Low levels of a sum of two powers, bounded by tangent power laws

In the continuum in three dimensions, H = −∇² + V(r) (ħ = 1, mass ½), with V(r) = r − 4/r^(3/2). A level (n,ℓ) has n radial nodes and angular momentum ℓ. Bound (0,0), (0,1), (1,0), (0,2), (1,1), (1,2), (0,4), (2,1) and (3,0), with errors relative to each level's kinetic energy.

Bounds are rounded outwards (lower ones down, upper ones up). Errors and gaps come from the printed numbers.

Here V′ = 6/r^(5/2) + 1 is positive, and V″ = −15/r^(7/2). If V is a convex function of h(r), each tangent c + a h lies below V and bounds every level from below, by min–max. Concavity gives upper bounds. Any contact radius t is valid. The tables round the best t, and give the tangent's a and c, the level in the potential a h, and the bound that results. Errors are measured from the middle of the node count's intervals, in the last table.

For h = r², rV″ − V′ = −21/r^(5/2) − 1 is negative, so V is concave in h. Then a = 3/t^(7/2) + 0.5/t and c = 0.5t − 7/t^(3/2). The oscillator gives E ≤ c + M√a, with M = 4n + 2ℓ + 3. This is best where t³V′ = 6√t + t³ equals 0.5M².
level | M | t | a | c | level of a h | upper | error
(0,0) | 3 | 0.53 | 28.623 | −17.9 | 16.1 | −1 | 33%
(0,1) | 5 | 1.68 | 0.7858 | −2.375 | 4.432 | 2.06 | 32%
(1,0) | 7 | 2.5 | 0.3214 | −0.52 | 3.97 | 3.5 | 53%
(0,2) | 7 | 2.5 | 0.32143 | −0.521 | 3.969 | 3.45 | 18%
(1,1) | 9 | 3.1 | 0.2185 | 0.268 | 4.207 | 4.48 | 43%
(1,2) | 11 | 3.7 | 0.16593 | 0.866 | 4.481 | 5.35 | 28%
(0,4) | 11 | 3.7 | 0.16593 | 0.866 | 4.481 | 5.35 | 8.0%
(2,1) | 13 | 4.2 | 0.13881 | 1.2867 | 4.8434 | 6.14 | 42%
(3,0) | 15 | 4.6 | 0.12307 | 1.590 | 5.262 | 6.86 | 70%

For h = −1/r^(3/2), rV″ + 5V′/2 = 2.5 is positive, so V is convex in h. Then a = 4 + 2t^(5/2)/3 and c = 5t/3. By scaling, E ≥ c + ε a⁴, where ε is a node-count bound for −∇² − 1/r^(3/2).
level | ε | t | a | c | level of a h | lower | error
(0,0) | −0.29863 | 0.056 | 4.000495 | 0.0933 | −76.4871 | −76.394 | 0.026%
(0,1) | −0.0026538 | 0.97 | 4.617786 | 1.61667 | −1.20671 | 0.40 | 10%
(1,0) | −0.011156 | 0.47 | 4.101 | 0.783 | −3.155 | −2.38 | 4.5%
(0,2) | −0.00019705 | 1.98 | 7.678 | 3.300 | −0.685 | 2.61 | 19%
(1,1) | −0.00043492 | 1.68 | 6.439 | 2.800 | −0.748 | 2.05 | 39%
(1,2) | −0.000055882 | 2.5 | 10.588 | 4.167 | −0.702 | 3.46 | 48%
(0,4) | −0.0000080925 | 3.3 | 17.188 | 5.500 | −0.706 | 4.79 | 17%
(2,1) | −0.00011355 | 2.2 | 8.786 | 3.667 | −0.677 | 2.99 | 62%
(3,0) | −0.00030303 | 1.82 | 6.979 | 3.033 | −0.719 | 2.31 | 53%

For h = r, V″ = −15/r^(7/2) is negative, so V is concave in h. Then a = 6/t^(5/2) + 1 and c = −10/t^(3/2). By scaling, E ≤ c + ε a^(2/3), where ε is a node-count bound for −∇² + r.
level | ε | t | a | c | level of a h | upper | error
(0,0) | 2.3382 | 0.39 | 64.17 | −41.1 | 37.5 | −3 | 32%
(0,1) | 3.3613 | 1.56 | 2.974 | −5.132 | 6.951 | 1.82 | 26%
(1,0) | 4.088 | 2.2 | 1.836 | −3.06 | 6.13 | 3.1 | 49%
(0,2) | 4.2482 | 2.4 | 1.672 | −2.690 | 5.985 | 3.30 | 12%
(1,1) | 4.8845 | 2.9 | 1.419 | −2.025 | 6.168 | 4.15 | 31%
(1,2) | 5.6298 | 3.5 | 1.2618 | −1.527 | 6.574 | 5.05 | 16%
(0,4) | 5.7945 | 3.6 | 1.2440 | −1.4640 | 6.7024 | 5.239 | 3.2%
(2,1) | 6.2077 | 3.9 | 1.1998 | −1.298 | 7.009 | 5.72 | 28%
(3,0) | 6.7868 | 4.3 | 1.1565 | −1.121 | 7.478 | 6.36 | 56%

A validated node count gives the true levels. They are shown with the gap between the best bounds above, the uncertified kinetic energy and mean radius, and the local power 1 + rV″/V′ there:
level | E between | envelope gap | ⟨T⟩ | ⟨r⟩ | power
(0,0) | −76.3337 and −76.3335 | 32% | 230 | 0.115 | −1.50
(0,1) | 0.801 and 0.802 | 36% | 3.97 | 1.27 | −0.92
(1,0) | −1.923 and −1.922 | 54% | 10.2 | 0.894 | −1.22
(0,2) | 3.039 and 3.040 | 31% | 2.24 | 2.27 | −0.09
(1,1) | 3.216 and 3.217 | 71% | 2.97 | 2.52 | 0.07
(1,2) | 4.659 and 4.660 | 64% | 2.49 | 3.29 | 0.41
(0,4) | 5.1669 and 5.1670 | 20% | 2.28 | 3.56 | 0.50
(2,1) | 4.882 and 4.883 | 90% | 3.03 | 3.53 | 0.49
(3,0) | 4.277 and 4.278 | 109% | 3.71 | 3.31 | 0.42

Of the eight steps between these levels in order of energy, the envelopes prove (0,0) < (1,0) and (0,1) < (0,2). Concavity in r² itself (Baumgartner–Grosse–Martin) puts (1,0) below (0,2) and (1,2) below (0,4), in fact by 5.0 and 0.51.